Magnetization steps of spins 3/2 on a 7-site fragment of the face-centred cubic lattice

All 7 sites have spin s = 3/2. H = Σ J Sᵢ·Sⱼ over 13 bonds:
J = 1 on 1–2, 1–3, 1–4, 1–5, 1–6, 2–4, 2–6, 3–5, 3–6, 3–7, 4–6, 5–6, 5–7
Bound the lowest energy E(S) of each total spin. With M the total Sᶻ, which M are provably the ground state's in H − hM?

Bounds on E(S) are rounded outwards (lower ones down, upper ones up), and the largest ε is rounded up. Gaps, steps and percentages come from the printed numbers.

The polarized state has E(21/2) = 13×2.25 = 29.25. A magnon Σ uᵢS⁻ᵢ lowers this by ε if εuᵢ = Σⱼ J sⱼ(uᵢ − uⱼ). Here Σⱼ J sⱼ is 7.5 on {1,6}, 4.5 on {2,4}, 6 on {3,5} and 3 on {7}, which leads to ε(ε − 6)(ε − 15/2)(ε − 9)(ε³ − (33/2)ε² + (153/2)ε − 189/2) = 0. The largest ε is the top root of ε³ − (33/2)ε² + (153/2)ε − 189/2, just under 9.4852. With each spin split into 2s spins 1/2, magnons are bosons whose hard cores and SᶻSᶻ repulsion (J > 0) only raise the energy, so E(21/2 − k) ≥ 29.25 − 9.4852k, and ε is the saturation field.

For S = 3/2, split H − 0.75M into solvable pieces, whose minima add up to a lower bound. S(A) sums the spins on the sites A, and a ⊗ b → c gives the sizes of two spins and of their sum. M′ is a piece's own M:
  −0.5 S₁·S₆ is least at 3/2 ⊗ 3/2 → 3: 0.5×(−2.25) = −1.125
  0.25 S(3,5,7)² − 0.75M′ is least at spin 1/2: 0.25×0.75 − 0.75×(1/2) = −0.1875
  0.5 S(1,2,4,6)² − 0.75M′ is least at spin 0: 0.5×0 − 0.75×0 = 0
  0.25 S(1,3,5,6)² is least at spin 0: 0.25×0 = 0
  0.5 S(3,5)·S(1,6,7) is least at 3 ⊗ 9/2 → 3/2: 0.5×(−16.5) = −8.25
Bonds in several pieces get their full J: 2×0.5 = 1 on 1–3, 3–5, 3–7; 1 + 0.5 − 0.5 = 1 on 1–6. The pieces' fields total 0.75 on every site. Subtract the squares' s(s+1) terms, 14.0625. The sum is −1.125 − 0.1875 − 8.25 − 14.0625 = −23.625, so at M = S, E(S) ≥ −23.625 + 0.75S.

A moment bound minimizes ⟨H⟩ requiring only ⟨O†O⟩ ≥ 0 for spin polynomials O of a given degree (at degree 3, scalars and vectors on connected sites), and that S² acts as S(S+1) in the moments used. From degree 2 it also uses two facts about a sector's lowest state: ⟨[H, Sᵢ·Sⱼ×Sₖ]⟩ = 0, and ⟨[O, [H, O]]⟩ ≥ 0 for O = Σ c Sᵢ·Sⱼ. At S = 3/2 the sizes are 9 (<0.1 s), 75 (<0.1 s) and 305 (0.2 s) moments. Certified bounds on E(S), with the pieces retuned for each S:
S | multiplets | magnons ≥ | pieces ≥ | degree 1 ≥ | degree 2 ≥ | degree 3 ≥ | trial ≤
19/2 | 6 | 19.764 | 19.000 | 11.527 | 19.753 | 19.764 | 19.765
17/2 | 21 | 10.279 | 9.700 | 3.408 | 11.272 | 11.295 | 11.296
15/2 | 56 | 0.794 | 1.968 | −3.693 | 3.808 | 3.843 | 3.845
13/2 | 119 | −8.691 | −4.608 | −9.782 | −2.637 | −2.588 | −2.586
11/2 | 210 | −18.176 | −10.558 | −14.874 | −8.061 | −7.995 | −7.992
9/2 | 315 | −27.662 | −15.131 | −19.003 | −12.460 | −12.375 | −12.371
7/2 | 400 | −37.147 | −18.724 | −22.225 | −15.815 | −15.741 | −15.737
5/2 | 426 | −46.632 | −21.486 | −24.614 | −18.223 | −18.181 | −18.179
3/2 | 364 | −56.117 | −22.500 | −26.251 | −19.818 | −19.809 | −19.808
1/2 | 210 | −65.602 | −23.250 | −25.678 | −19.892 | −19.879 | −19.878

Relative to the spectrum's width, about 29.25 + 19.878 = 49.128, the worst gaps to the trial energies are 93% for magnons (at S = 1/2), 6.9% for pieces (at S = 1/2), 17% for degree 1 (at S = 19/2), 0.18% for degree 2 (at S = 9/2) and 0.0081% for degree 3.

M = S is lowest wherever its trial energy − hS is below the lower bound − hS′ of every other spin S′. That proves these steps below saturation:
  M = 1/2 between h = 0 and −19.809 + 19.878 = 0.069
  M = 3/2 between h = −19.808 + 19.879 = 0.071 and −18.181 + 19.808 = 1.627
  M = 5/2 between h = −18.179 + 19.809 = 1.63 and −15.741 + 18.179 = 2.438
  M = 7/2 between h = −15.737 + 18.181 = 2.444 and −12.375 + 15.737 = 3.362
  M = 9/2 between h = −12.371 + 15.741 = 3.37 and −7.995 + 12.371 = 4.376
  M = 11/2 between h = −7.992 + 12.375 = 4.383 and −2.588 + 7.992 = 5.404
  M = 13/2 between h = −2.586 + 7.995 = 5.409 and 3.843 + 2.586 = 6.429
  M = 15/2 between h = 3.845 + 2.588 = 6.433 and 11.295 − 3.845 = 7.45
  M = 17/2 between h = 11.296 − 3.843 = 7.453 and 19.764 − 11.296 = 8.468
  M = 19/2 between h = 19.765 − 11.295 = 8.47 and 29.25 − 19.765 = 9.485
The widest of these, at 1/7 of the full M, spans 16% of the saturation field.